Electrons at fillings 1/9, 1/3 and 1/2 of the lowest Landau level, near a stronger dielectric

Spin-polarized electrons on the infinite plane are confined to the lowest Landau level, with ν particles per flux quantum. Lengths are in magnetic lengths ℓ, and energies in e²/ℓ. A half-space with 3 times the host's permittivity begins at distance 0.5, which gives each unit charge an image −0.5. The pair potential is v(r) = 1/r − 0.5/√(r² + 1), with transform v̂(k) = 2π(1 − 0.5 exp(−k))/k. We bound ε, the least interaction energy per particle less the uniform mean field, in this projected model.

Bounds are rounded outwards: lower ones and their terms down, and upper ones (the trial states' energies) up. Gaps and percentages come from the printed numbers.

The guiding centres Rⱼ have a structure factor s = ⟨|Σⱼ exp(ik·Rⱼ)|²⟩/N ≥ 0, averaged over angles and without the mean density's peak. Write x = k² and [f] = ∫s f exp(−x/2) dx. A particle has on average aₘ = 2ν − 2(−1)ᵐ + [Lₘ] ≥ 0 partners of relative angular momentum m, with Laguerre's Lₘ(x). The statistics make aₘ = 0 for even m. With U = v̂/(4π), ε = ε₀ + [U]/2, where ε₀ = −½∫U exp(−x/2) dx = −0.462738, rounded down. Since s ≥ 0, any W ≤ U has [W] ≤ [U]. A certificate is a W whose moment the constraints bound from below. Interval arithmetic proves each inequality for all x > 0.

Those are the pair constraints. For three-fermion operators O, ⟨O†O + OO†⟩ ≥ 0 gives matrix conditions on the same unknowns. T2 is for a pair with odd m and a hole with angular momentum j about it, up to some m + j. Its diagonal is aₘ/4 + [ψ] ≥ 1, where ψ = 2(i!/(i + l)!) xˡ Lᵢ⁽ˡ⁾(x)² exp(−x/2), i = min(m, j) and l = |m − j|. T1 is for three particles, up to some total angular momentum, and starts with 3a₁ + a₃ ≥ 16 − 16/(3ν).

ν = 1/9.
W = 0.445L₀ + 0.101L₁ + 0.04L₂ + 0.018L₃ + 0.007L₄ + 0.003L₅ = 0.614 − 0.278x + 0.166x²/2 − 0.076x³/6 + 0.022x⁴/24 − 0.003x⁵/120 ≤ U

x | 0.5 | 1.1 | 2 | 4.9 | 7 | 12.9
U | 0.5328 | 0.3932 | 0.3106 | 0.2135 | 0.1823 | 0.1373
W | 0.4942 | 0.3931 | 0.3025 | 0.2122 | 0.1711 | 0.1023

So [W] = 0.74 − 1.228ν + 0.101a₁ + 0.018a₃ + 0.003a₅, and ε ≥ −0.462738 + 0.301777 = −0.160961.

ν = 1/3. Use T2 for m = 1 and j = 2, with ψ = x(2 − x)² exp(−x/2). The optimum with pair constraints alone violates it, with a₁/4 + [ψ] = 0.851.
W = 0.3804L₀ + 0.0595L₁ + 0.0106L₂ + 0.0012L₃ + 0.0076ψ = 0.4517 − 0.0843x + 0.0142x²/2 − 0.0012x³/6 + 0.0076ψ ≤ U

x | 0.5 | 1 | 2.4 | 4 | 6 | 13.1
U | 0.5328 | 0.4080 | 0.2885 | 0.2331 | 0.1953 | 0.1363
W | 0.4180 | 0.3789 | 0.2884 | 0.2318 | 0.1946 | 0.1337

So [W] = 0.6682 − 0.9034ν + 0.0576a₁ + 0.0012a₃ + 0.0076(a₁/4 + [ψ] − 1), and ε ≥ −0.46274 + 0.18353 = −0.27921.

ν = 1/2. Use T2 for m = 1 and j = 4, with ψ = (1/12)x³(4 − x)² exp(−x/2). The optimum with pair constraints alone violates it, with a₁/4 + [ψ] = 0.564.
W = 0.362L₀ + 0.06125L₁ + 0.008L₂ + 0.019L₃ + 0.017ψ = 0.45025 − 0.13425x + 0.065x²/2 − 0.019x³/6 + 0.017ψ ≤ U

x | 0.5 | 1 | 2 | 2.9 | 4 | 5.4 | 7 | 10
U | 0.5328 | 0.4080 | 0.3106 | 0.2669 | 0.2331 | 0.2046 | 0.1823 | 0.1548
W | 0.3925 | 0.3531 | 0.3031 | 0.2668 | 0.2306 | 0.2037 | 0.1489 | −0.4653

So [W] ≥ 0.24758 + 0.017(a₁/4 + [ψ] − 1) + 0.019(3a₁ + a₃ − 16/3), and ε ≥ −0.46274 + 0.12379 = −0.33895.

Upper bounds come from Hartree–Fock states. Uniform occupation gives νε₀, and each density wave adds its direct energy less its exchange.

State | ν = 1/9 | ν = 1/3 | ν = 1/2
uniform occupation | −0.05141 | −0.1542 | −0.2313
stripes | −0.13058 (period 6.3) | −0.2409 (period 4.2) | −0.3002 (period 4)
triangular Wigner crystal | −0.14979 | −0.2579 | −0.3066
triangular crystal of 2-particle bubbles | −0.07947 | −0.2327 | −0.3007

Optimized lower bounds follow, first from the pair constraints up to a given m, and last with one group of them left out.

Constraints | ν = 1/9 | ν = 1/3 | ν = 1/2 | Time
s ≥ 0 alone | −0.46274 | −0.4628 | −0.4628 | –
m ≤ 1 | −0.19950 | −0.2874 | −0.3462 | 0.04 s
m ≤ 3 | −0.17021 | −0.2803 | −0.3462 | 0.04 s
m ≤ 5 | −0.16028 | −0.2803 | −0.3462 | 0.05 s
m ≤ 7 | −0.15602 | −0.2803 | −0.3431 | 0.06 s
m ≤ 11 | −0.15326 | −0.2797 | −0.3430 | 0.09 s
m ≤ 15 | −0.15289 | −0.2794 | −0.3430 | 0.09 s
m ≤ 19 | −0.15289 | −0.2794 | −0.3430 | 0.1 s
pairs and T1 to 15 | −0.15289 | −0.2794 | −0.3319 | 0.2 s
pairs and T2 to 4 | −0.15289 | −0.2787 | −0.3420 | 0.1 s
pairs and T2 to 10 | −0.15289 | −0.2756 | −0.3287 | 0.3 s
pairs and T1 to 15 and T2 to 16 | −0.15287 | −0.2746 | −0.3279 | 1.2 s
m ≤ 19 without the statistics' zeros | −0.15289 | −0.2801 | −0.3458 | –
m ≤ 19 without aₘ ≥ 0 | −0.24996 | −0.3032 | −0.3431 | –

With gaps relative to the best trial state's gain over uniform occupation:
At ν = 1/9, −0.15287 ≤ ε ≤ −0.14979 (3.1%); T1 and T2 close 0.65% of the gap that pairs leave.
At ν = 1/3, −0.2746 ≤ ε ≤ −0.2579 (16%); T1 and T2 close 22% of the gap that pairs leave.
At ν = 1/2, −0.3279 ≤ ε ≤ −0.3066 (28%); T1 and T2 close 41% of the gap that pairs leave.

The first amplitudes at the relaxations' optima are uncertified, and 0 means under 0.0005.

m | 1 | 3 | 5 | 7
pseudopotential Vₘ | 0.250 | 0.145 | 0.112 | 0.0945
ν = 1/9: aₘ with pair constraints | 0 | 0 | 0 | 0
with T1 and T2 | 0 | 0 | 0 | 0
in the best trial state | 0 | 0.0007 | 0.01 | 0.06
ν = 1/3: aₘ with pair constraints | 0 | 0.38 | 4.95 | 0.90
with T1 and T2 | 0 | 1.49 | 2.33 | 1.24
in the best trial state | 0.28 | 1.40 | 2.08 | 1.52
ν = 1/2: aₘ with pair constraints | 0.17 | 4.64 | 1.57 | 0
with T1 and T2 | 0.71 | 3.20 | 2.04 | 1.26
in the best trial state | 1.17 | 2.58 | 1.99 | 1.50